Sums of squares for a spin-½ chain of period two with XIZ, ZX and YY terms

Each cell n ∈ ℤ has two spins ½, with Pauli matrices (Xₙ, Yₙ, Zₙ) and (X′ₙ, Y′ₙ, Z′ₙ), and

H = Σₙ [−X′ₙZ′ₙ₊₁ − 1.5 Z′ₙXₙ₊₁ − 0.75 YₙY′ₙ].

Bound the ground-state energy per cell, e, by writing H as a constant plus squares.

Bounds are rounded outwards (lower ones down, upper ones up). Gaps come from the printed numbers.

Term by term, e ≥ −3.25. Anticommuting terms do better: (−X′₁Z′₂ − 1.5Z′₁X₂ − 0.75Y₁Y′₁)² = 3.8125, so e ≥ −√3.8125 ≥ −1.953.

A square A†A has a nonnegative mean, and a Pauli string's lies in [−1, 1]. Write ≃ for equality once summed over translates.
A = 8 − 3Y₁Y′₁ − 6Z′₁X₂ − 4X′₁Z′₂ has A†A = 125 − 48Y₁Y′₁ − 96Z′₁X₂ − 64X′₁Z′₂.
The summand of H is then ≃ 0.015625 A†A − 1.953125, so e ≥ −1.953125. That does no better than the anticommuting sets.

Matrix-product states of bond dimension χ give e ≤ −1.8447 (χ = 2), −1.84659 (χ = 4) and −1.8466 (χ = 8 to 32). The best product state found has −1.7425, which puts the correlation energy at about 0.1041. Gaps to −1.8466 below are fractions of that.

A semidefinite program finds the best squares built from all strings, of limited length, in a window of sites (ordered 1, 1′, 2, …), with leftover terms of H bounded by their size:

most factors | most sites spanned | window | strings | e ≥ | gap | time
1 | 1 | 4 | 13 | −3.25 | 13× | 0.02 s
1 | 1 | 12 | 37 | −3.25 | 13× | 0.02 s
2 | 2 | 4 | 40 | −1.953 | 102% | 0.03 s
2 | 2 | 10 | 112 | −1.953 | 102% | 0.05 s
2 | 3 | 6 | 100 | −1.935 | 85% | 0.06 s
3 | 3 | 4 | 112 | −1.953 | 102% | 0.04 s
3 | 3 | 6 | 208 | −1.880 | 32% | 0.08 s
2 | 3 | 10 | 184 | −1.925 | 75% | 0.04 s
3 | 3 | 8 | 304 | −1.873 | 25% | 0.07 s
3 | 3 | 12 | 496 | −1.872 | 24% | 0.1 s
3 | 4 | 6 | 397 | −1.878 | 30% | 0.09 s
4 | 4 | 6 | 640 | −1.878 | 30% | 0.2 s
4 | 4 | 8 | 1024 | −1.8544 | 7.5% | 0.7 s

So −1.8544 ≤ e ≤ −1.8466. The lower bound comes from the row (4, 4, 8), by a separate certificate that is not printed.

uncertified mean | best row's optimum | trial state
X′ₙZ′ₙ₊₁ | 0.430 | 0.423
Z′ₙXₙ₊₁ | 0.827 | 0.839
YₙY′ₙ | 0.245 | 0.220